Density-matrix conditions for an open chain of 8 sites in the attractive Hubbard model

The eight sites have one orbital each, and the seven bonds are 1–2–…–8. The Hamiltonian is H = −t Σ hᵢⱼ + Σ εᵢnᵢ + U Σ nᵢ↑nᵢ↓, where hᵢⱼ = Σσ (c†ᵢσ cⱼσ + h.c.) hops along a bond. Here t = 1 and U = −4, so energies are in units of t. The site energy εᵢ is 3 on sites 4 and 5, and 0 elsewhere.

We bound E₀, the lowest energy of this finite lattice model with eight electrons and any spin, by minimizing ⟨H⟩ under conditions that every two-electron density matrix obeys. The dual solutions are verified in interval arithmetic.

Bounds are rounded outwards (lower ones down, upper ones up, after a tiny safety margin that can shift even round values). Gaps, gains and their percentages come from the printed numbers, and those marked ≤ are rounded up.

The one-electron levels are −1.496, −1.464, −0.220, −0.120, 1.220, 1.334, 2.496 and 4.250, so eight free electrons close a shell below a gap of 1.340. The best determinant found gives E₀ ≤ −18.4728 and a Lanczos vector of spin 0 over 4900 determinants gives E₀ ≤ −18.9704, a correlation energy of 0.4976.

Averaged over spin rotations and the symmetry (1↔8, 2↔7, 3↔6, 4↔5), the one- and two-electron density matrices have 580 distinct entries, which fix ⟨H⟩ and are tied by ⟨Σnᵢ⟩ = 8 and ⟨c†c(Σnᵢ − 8)⟩ = 0. Condition D asks for ⟨A†A⟩ ≥ 0 for every combination A of products cc, which gives blocks of 36 singlet and 28 triplet pairs. Alone, it lets all 28 electron pairs take the ground state of two electrons with the one-body terms divided by 7. That energy is at least −4.0327 for a singlet and −0.4228 for a triplet, so E₀ ≥ 28×(−4.0327) = −112.9156. This puts 2.31 electrons in one orbital.

Q does the same for c†c†, and G for c†c less a constant, with 64 charge and 64 spin operators. T1 and T2 ask for ⟨A†A + AA†⟩ ≥ 0 with A made of ccc or of c†cc, in which three-electron terms cancel; T2 has 512 spin-½ and 224 spin-3/2 operators. Symmetry splits the blocks further.

conditions | largest block | seconds | E₀ ≥ | gap/correlation energy
DQ | 20 | 0.2 | −106.001 | 17490%
DG | 32 | 0.7 | −19.0622 | 18%
DQG | 32 | 0.8 | −18.9737 | 0.66%
DQG + T1 | 84 | 1.7 | −18.9728 | 0.48%
DQG + T2 terms within a bond | 32 | 0.6 | −18.9737 | 0.66%
DQG + T2 terms on any two sites | 88 | 1.0 | −18.9715 | 0.22%
DQG + T1 + T2 | 256 | 21 | −18.9706 | ≤0.05%

The optima found violate the missing conditions by these lowest eigenvalues, for A with a unit vector of coefficients over distinct products of spin orbitals.

optimum | Q (singlet, triplet) | G (charge, spin) | T1 (spin ½, 3/2) | T2 (spin ½, 3/2)
D | −1.3, −1.3 | −5.1, −6.9 | −1.9, −1.9 | −6.9, −6.9
DQ | imposed | −1.3, −3.0 | −0.50, −0.50 | −3.0, −3.0
DG | −0.10, −0.046 | imposed | −0.10, −0.046 | −0.12, −0.084
DQG | imposed | imposed | −0.0053, −0.00079 | −0.0092, −0.0013
DQG + T1 | imposed | imposed | imposed | −0.0071, −0.00085

A most violated T2 operator at the DQG optimum has 20%, 66% and 14% of its weight on one, two and three sites. Of the 0.0031 that T1 and T2 gain together, T1 alone brings 29% and T2 within bonds 0%. Taking one block out of DQG lowers its unrounded bound by 87.026 for G's spin block, 0.002 for D's singlets, 0.002 for Q's singlets and 0.002 for G's charge block, and by under 0.001 for D's triplets or Q's triplets. Some of the uncertified optimal moments compare with the symmetry-averaged trial state's as follows.

moment | DQ | DQG | all five | trial state
⟨n₁⟩ | 1.000 | 1.555 | 1.556 | 1.556
⟨n₂⟩ | 1.000 | 0.699 | 0.698 | 0.698
⟨n₃⟩ | 1.000 | 1.704 | 1.704 | 1.704
⟨n₄⟩ | 1.000 | 0.043 | 0.041 | 0.041
⟨n₁↑n₁↓⟩ | 3.500 | 0.714 | 0.715 | 0.715
⟨n₂↑n₂↓⟩ | 3.500 | 0.250 | 0.250 | 0.250
⟨n₃↑n₃↓⟩ | 3.500 | 0.786 | 0.786 | 0.786
⟨n₄↑n₄↓⟩ | 3.500 | 0.002 | 0.002 | 0.002
⟨h₁₂⟩ | 0.000 | 1.149 | 1.149 | 1.149
⟨h₂₃⟩ | 0.000 | 0.923 | 0.923 | 0.923
⟨h₃₄⟩ | 0.000 | 0.518 | 0.514 | 0.514
⟨h₄₅⟩ | 0.000 | 0.026 | 0.023 | 0.023
⟨S₁·S₂⟩ | 0.000 | −0.084 | −0.084 | −0.084
⟨S₂·S₃⟩ | 0.000 | −0.063 | −0.063 | −0.063
⟨S₃·S₄⟩ | 0.000 | −0.025 | −0.025 | −0.025
⟨S₄·S₅⟩ | 0.000 | −0.0003 | −0.0001 | −0.0001
natural occupation 3 | 1.000 | 1.840 | 1.841 | 1.841
natural occupation 4 | 1.000 | 1.839 | 1.840 | 1.840
natural occupation 5 | 1.000 | 0.237 | 0.237 | 0.237
natural occupation 6 | 1.000 | 0.236 | 0.236 | 0.236

As U varies, the first three rungs give these lower bounds.

U | best determinant | trial spin | E₀ ≤ | DQ | DG | DQG | last gap/correlation energy
−4 | −18.4728 | 0 | −18.9704 | −106.001 | −19.0622 | −18.9737 | 0.66%
1 | −4.0920 | 0 | −4.1908 | −4.370 | −4.213 | −4.1941 | 3.3%
2 | −1.691 | 0 | −2.111 | −2.697 | −2.232 | −2.142 | 7.4%
4 | 2.062 | 0 | 0.934 | −0.700 | 0.476 | 0.715 | 19%
8 | 4.201 | 0 | 3.454 | 1.036 | 2.937 | 3.081 | 50%
16 | 5.120 | 0 | 4.723 | 2.490 | 4.421 | 4.455 | 68%